Zero-point isotope shift between ⁶Li²⁷Al⁻ and ⁷Li²⁷Al⁻

The ²Π state of ⁶Li²⁷Al⁻, not rotating and with electron spin ignored, is modelled in cm⁻¹ on the whole line by

H = −4.1471 d²/dx² + V, V = 4708y² + 250y³ + 130y⁴ − 90y⁵, y = 1 − e⁻ˣ < 1.

Here x = 1.1(r − 2.839) for a bond length r in Å, and the reduced mass 4.9186 u gives the kinetic coefficient K = 4.1471. V was fitted to B3LYP/def2-TZVPPD energies from 2.39 to 3.77 Å (rms error 3 cm⁻¹ about its unrounded minimum) and made to keep a single well outside that range; the rounded numbers define H.

For ⁷Li²⁷Al⁻ (reduced mass 5.5681 u) V is the same and K = 3.6633. With E(K) the lowest eigenvalue, bound Δ = E(4.1471) − E(3.6633), and the rms spread of r in ⁶Li²⁷Al⁻. All claims are about this model, not about experiment.

Bounds, including derived ones and any figure marked "at least", are rounded outwards (lower ones down, upper ones up). Percentages of Δ come from the printed bounds, and ⟨V⟩ is the printed upper bound less the kinetic energy.

Sturm's theorem gives V ≥ 4635(y + 0.0007)² − 0.13, a Morse curve, so at each K used below

E(K) ≥ 1.0007√(4635K) − K/4 − 0.13.

This is 137.57 for ⁶Li²⁷Al⁻ and 129.35 for ⁷Li²⁷Al⁻. The state exp(−px − be⁻ˣ) has kinetic energy Kp/2. For ⁶Li²⁷Al⁻, p = 33.24 and b = 33.7 give 68.92480 and ⟨V⟩ ≈ 69.90413, so E ≤ 138.82893, with energy variance 0.9794. For ⁷Li²⁷Al⁻, p = 35.44 and b = 35.9 give 64.91368 and ⟨V⟩ ≈ 65.61723, so E ≤ 130.53091, with energy variance 0.8808. From V ≥ 4650(y + 0.002)² − 2, the next levels are at least 406.1 and 382. Temple's inequality subtracts 0.9794/267.27 and 0.8808/251.47, leaving the lower bounds 138.82526 and 130.52740.

Subtracting gives 7.0 ≤ Δ ≤ 9.5 with the Morse bound. But H is linear in K, so E(K) is concave, and the slope Δ/0.4838 lies between those of chords reaching a distance h further out on either side, to fictitious masses. Errors in E are then multiplied by 0.4838/h, while curvature costs more as h grows. With h = 0.5, the Morse formula gives E(4.6471) ≥ 145.57 and E(3.1633) ≥ 120.25, so

(145.57 − 138.82893)/0.5 ≤ Δ/0.4838 ≤ (130.53091 − 120.25)/0.5, or 6.5 ≤ Δ ≤ 10.0.

The table repeats this with three grades of bound on E, each also calculated at the fictitious masses. The last multiplies the trial state by a sextic in y (4 ms per mass), which gives [138.8276924, 138.8276925] and [130.5297907, 130.5297908] for the two real ones.

Δ from | Morse | Temple | Temple, 7 functions
subtraction | [7.0, 9.5] | [8.2943, 8.3016] | [8.2979016, 8.2979018]
h = 2 | [6.8, 10.5] | [7.2, 10.3] | [7.2, 10.3]
h = 0.5 | [6.5, 10.0] | [7.8, 8.9] | [7.8, 8.9]
h = 0.1 | [1, 15] | [7.97, 8.65] | [7.99, 8.63]
h = 0.04 | [−8, 23] | [7.97, 8.64] | [8.02, 8.60]
h = 0.007 | [−80, 91] | [7.7, 8.9] | [8.04, 8.58]

With the Morse bound, subtraction (30% of Δ) beats the best chords (42%, at h = 0.5). With Temple's, subtraction (0.088% of Δ) beats the best chords (8.1%, at h = 0.04). With 7 functions, subtraction (2.4×10⁻⁶% of Δ) beats the best chords (6.5%, at h = 0.007). The table's best ends give 8.2979016 ≤ Δ ≤ 8.2979018 cm⁻¹. The harmonic rule √4708·(√4.1471 − √3.6633) = 8.4031 is too high by at least 0.10; less the Morse term 0.4838/4 it is 8.2822, too low by at least 0.015.

The slope dE/dK is ⟨−d²/dx²⟩. Chords to K = 4.1471 ± 0.004, with 11 functions, put it between 16.6251 and 16.6334, so Heisenberg's inequality gives Var x ≥ 1/(4·16.6334). In the other direction, the sum rule Σₙ(Eₙ − E₀)|x₀ₙ|² = 4.1471 gives Var x ≤ 4.1471/(E₁ − E₀). From V ≥ 4670(y + 0.003)² − 3, E₂ ≥ 668, and Lehmann's method with 10 functions proves E₁ − E₀ ≥ 272.099. Dividing by the scale 1.1 Å⁻¹, the rms spread of r in ⁶Li²⁷Al⁻ lies in [11.145, 11.224] pm. A grid solution has 11.185 pm, with 1.4% of the sum rule beyond n = 1 (both uncertified). The harmonic value 11.0744 pm is too low by at least 0.070 pm.

Gaps and ratios use the printed bounds unless stated. Intermediate decimals and uncertified values are each rounded from full precision.